Barta's bound for the XXZ model on a polyhedron of 8 triangles, 2 quadrilaterals and 4 hexagons

For 16 spins 1/2, H = Σ (−SᵢˣSⱼˣ − SᵢʸSⱼʸ + 2 SᵢᶻSⱼᶻ) over 28 bonds: the path 1–2–…–16, 1–6, 1–7, 2–10, 3–10, 3–12, 4–12, 5–16, 6–16, 7–15, 8–15, 9–11, 11–13, 14–16. Bound the lowest energy E with total Sᶻ = 0, and the step from E to the lowest energy with Sᶻ = 1.

Bounds are rounded outwards (lower ones down, upper ones up) unless marked “about”, and the stars' minima are rounded down. Errors and the step's range come from the printed bounds.

Every exchange element is −1/2, though the graph has odd loops, so E ≥ min Hψ/ψ for any ψ > 0 on the 12,870 configurations with 8 spins down. If a counts antiparallel bonds, ψ = 1 has Hψ/ψ = 14 − 1.5a. As a is at most 20 and averages 28×2×8×8/(16×15) = 224/15, −16 ≤ E ≤ −8.400.

Take ψ = tᵃ with t = 1.38. Exchanging an antiparallel bond's spins adds −½t^(the change in a) to the diagonal energy. The worst configuration at each a:
a | configurations | down spins of the worst | Hψ/ψ
20 | 226 | {2,3,5,6,8,11,13,15} | −6 − ½(4 + 8t⁻¹ + 8t⁻²) ≥ −12.999
19 | 640 | {1,4,5,7,8,10,11,14} | −5 − ½(3t + 5 + 6t⁻¹ + 2t⁻² + 3t⁻³) ≥ −12.840
18 | 1080 | {1,3,4,6,8,9,13,14} | −4 − ½(6t + 4 + 6t⁻¹ + 2t⁻²) ≥ −12.840
17 | 1600 | {3,5,6,7,8,10,11,13} | −3 − ½(3t² + 5t + 2 + 5t⁻¹ + 2t⁻²) ≥ −12.644
16 | 2058 | {1,2,4,5,8,9,13,14} | −2 − ½(16t) ≥ −13.040
15 | 2048 | {1,3,4,6,7,8,9,13} | −1 − ½(2t⁴ + t³ + t² + 3t + 3 + 3t⁻¹ + t⁻² + t⁻³) ≥ −12.003
14 | 1640 | {1,4,5,6,7,10,11,13} | −½(2t⁴ + 2t³ + 2t² + 2t + 2 + 4t⁻¹) ≥ −11.989
13 | 1344 | {1,4,5,6,7,9,11,13} | 1 − ½(3t⁴ + 2t³ + 2t² + 2t + 2 + 2t⁻¹) ≥ −12.078
12 | 1132 | {1,4,6,7,8,11,12,13} | 2 − ½(6t⁴ + 4t + 2) ≥ −12.641
11 | 576 | {1,5…9,11,13} | 3 − ½(3t⁴ + 2t³ + 4t² + 2t) ≥ −10.257
10 | 264 | {1,4,5,6,7,11,12,13} | 4 − ½(6t⁴ + 4t³) ≥ −12.137
9 | 192 | {1…8} | 5 − ½(2t⁴ + 3t³ + 3t² + t) ≥ −6.116
8 | 44 | {1…7,10} | 6 − ½(4t⁴ + 4t³) ≥ −6.510
6 | 24 | {1,2,3,4,9,10,11,12} | 8 − ½(2t⁴ + 4t³) ≥ −0.883
4 | 2 | {2,3,4,9…13} | 10 − ½(4t⁴) ≥ 2.746
So E ≥ −13.040. Raising t worsens the row a = 16, and lowering it a = 20. Numerically, those values of a hold 6.8% and 30% of the true state's weight.

For comparison, a star of d bonds with Sᶻ = m has its lowest level at −Δ/4 − ½√((d+1)²/4 + (Δ² − 1)m²) if |m| ≤ (d − 1)/2, where Δ = 2 is the zz coupling. Its polarized states, at Δd/4, lie higher. H is half the sum of the stars of 3 and 4 bonds around every site, with the minima −0.5 − ½√(2² + 3×1²) and −0.5 − ½√(2.5² + 3×1.5²), so E ≥ ½(−8×1.823 − 8×2.303) = −16.504.

The eigenvector certifies −11.87913 ≤ E ≤ −11.87912. Barta's and Rayleigh's bounds, each optimized, with parameters counted after symmetry and errors relative to that upper end:
  tᵃ (1 parameter): −13.016 (9.6%) and −11.748 (1.1%)
  a factor per bond (3 parameters): −13.002 (9.5%) and −11.776 (0.87%)
  + pairs at distance 2 (7 parameters, 0.1 s): −12.523 (5.4%) and −11.859 (0.17%)
  + all pairs (12 parameters, 0.1 s): −12.270 (3.3%) and −11.8724 (0.057%)
Rayleigh's best t is about 1.578, and at its unrounded value Barta's bound is about −22.4.

With 7 spins down, such functions give [−11.934, −11.46]. So by them alone the step lies between −11.934 + 11.8724 = −0.0616 and −11.46 + 12.27 = 0.81, which doesn't even show its sign. That sector's eigenvector certifies [−11.48172, −11.48171], and the two eigenvectors narrow the difference to [0.3974, 0.39742].